The one-dimensional soft-Coulomb model of [He–He–H–H]²⁺

Four electrons on a continuous line repel by w(r) = 1/√(r² + 1), in atomic units. Fixed nuclei of charges 2, 2, 1 and 1 at x = −3.25, −0.75, 1.75 and 3.25 attract each with v(x) = −2/√((x + 3.25)² + 1) − 2/√((x + 0.75)² + 1) − 1/√((x − 1.75)² + 1) − 1/√((x − 3.25)² + 1). E is the lowest singlet. Nuclear repulsion is not included.

Bounds, including those on v, orbital energies and Onsager's cost, are rounded outwards (lower ones down, upper ones up). Gaps and the percentage recovered come from the printed numbers.

Cutting the line at ±10 with Neumann conditions can only lower E, and v ≥ −0.669 outside. With one, two, three or four electrons out there, their repulsion dropped and the rest bounded as below, the energy is at least −7.143 − 0.669 = −7.812, −5.353 − 2 × 0.669 = −6.691, −2.982 − 3 × 0.669 = −4.989 or −4 × 0.669 = −2.676. So a lower bound for |x| < 10 holds on the whole line, up to −7.812.

At the nuclei, v(−3.25) = −2 − 2/√7.25 − 1/√26 − 1/√43.25 = −3.091, v(−0.75) = −2/√7.25 − 2 − 1/√7.25 − 1/√17 = −3.357, v(1.75) = −2/√26 − 2/√7.25 − 1 − 1/√3.25 = −2.690 and v(3.25) = −2/√43.25 − 2/√17 − 1/√3.25 − 1 = −2.344. Inside the cuts, orbitals 1 to 5 have energies of at least −2.982, −2.591, −2.309, −1.897, −1.545. Dropping w gives E ≥ −2 × 2.982 − 2 × 2.591 = −11.146.

Onsager: w is positive definite, so the four electrons with countercharges 1.2, 1.3, 0.8 and 0.4 at −3.25, −0.75, 1.75 and 3.25 have energy ≥ 0, self-terms included. In place of their repulsion, v becomes −0.8/√((x + 3.25)² + 1) − 0.7/√((x + 0.75)² + 1) − 0.2/√((x − 1.75)² + 1) − 0.6/√((x − 3.25)² + 1), at a cost of ½(4 + 1.2² + 1.3² + 0.8² + 0.4²)w(0) + 0.32w(1.5) + 2.6w(2.5) + 0.52w(4) + 0.96w(5) + 0.48w(6.5) ≤ 5.496. The new levels inside the cuts give E ≥ −2 × 1.054 − 2 × 0.856 − 5.496 = −9.316, recovering 69% of w's effect (about 2.67).

A preliminary trial state gives E ≤ −8.47. Bazley's inequality w ≥ P[P(w + c)⁻¹P]⁻¹P − c holds for any projection P and shift c > 0. If P keeps the orbital products with energy under the cutoff −8.47 + 6c, all others stay at or above −8.47, and a finite matrix gives the bound. Projected singly, the pairs in the orbitals (1,1,2,2), even or odd under exchange, would trade means for harmonic means:
pair | number | ⟨w⟩ | 1/⟨1/(w + 0.05)⟩ − 0.05
(1,1) even | 1 | 0.679 | 0.594
(1,2) odd | 3 | 0.526 − 0.121 ≈ 0.405 | 0.359
(1,2) even | 1 | 0.526 + 0.121 ≈ 0.647 | 0.555
(2,2) even | 1 | 0.520 | 0.385
First order is about −11.146 + 0.679 + 3 × 0.405 + 0.647 + 0.520 ≈ −8.085. The cutoff −8.17 keeps 106 singlets and gives −8.487. The best trial state's main configurations in the first eight orbitals have these uncertified weights.
orbitals | energy | in that matrix's lowest state | in the best trial state
(1,1,2,2) | −2 × 2.982 − 2 × 2.591 = −11.146 | 0.4664 | 0.4622
(1,1,2,3) | −2 × 2.982 − 2.591 − 2.309 = −10.864 | 0.2346 | 0.2350
(1,1,2,4) | −2 × 2.982 − 2.591 − 1.897 = −10.452 | 0.1467 | 0.1466
(1,2,2,3) | −2.982 − 2 × 2.591 − 2.309 = −10.473 | 0.0818 | 0.0822
(1,1,3,3) | −2 × 2.982 − 2 × 2.309 = −10.582 | 0.0219 | 0.0213
(1,2,3,3) | −2.982 − 2.591 − 2 × 2.309 = −10.191 | 0.0115 | 0.0123
(1,1,3,5) | −2 × 2.982 − 2.309 − 1.545 = −9.818 | 0.0049 | 0.0050
all others | – | 0.0322 | 0.0354

Rayleigh–Ritz with walls at ±10 gives upper bounds, and gaps are relative to w's effect, 2.67.
c | cutoff | Neumann states | lower | upper | gap | time
0.05 | −8.17 | 106 | −8.487 | −8.475 | 0.45% | 60 ms
0.2 | −7.27 | 269 | −8.4809 | −8.4763 | 0.17% | 0.11 s
0.5 | −5.47 | 1064 | −8.4781 | −8.4770 | 0.041% | 0.61 s
With fewer states, Neumann cuts at ±5 give −8.554 inside but only −8.895 outside, and walls there give −8.403. Neumann cuts at ±7 give −8.480 inside and −8.186 outside, and walls there give −8.476. Altogether −8.4781 ≤ E ≤ −8.4770.

Moving the four nuclei gives:
spacings | nuclear repulsion | that plus E
1.5, 1.5, 0.5 | 6.2990 | [−4.0944, −4.0923]
2, 2, 1 | 4.9001 | [−4.4315, −4.4281]
2.5, 2.5, 1.5 | 3.96446 | [−4.5137, −4.5125]
3, 3, 2 | 3.3137 | [−4.5177, −4.5151]
4, 4, 3 | 2.4834 | [−4.4728, −4.4684]
So along this path the total has a local minimum between (2.5, 2.5, 1.5) and (4, 4, 3).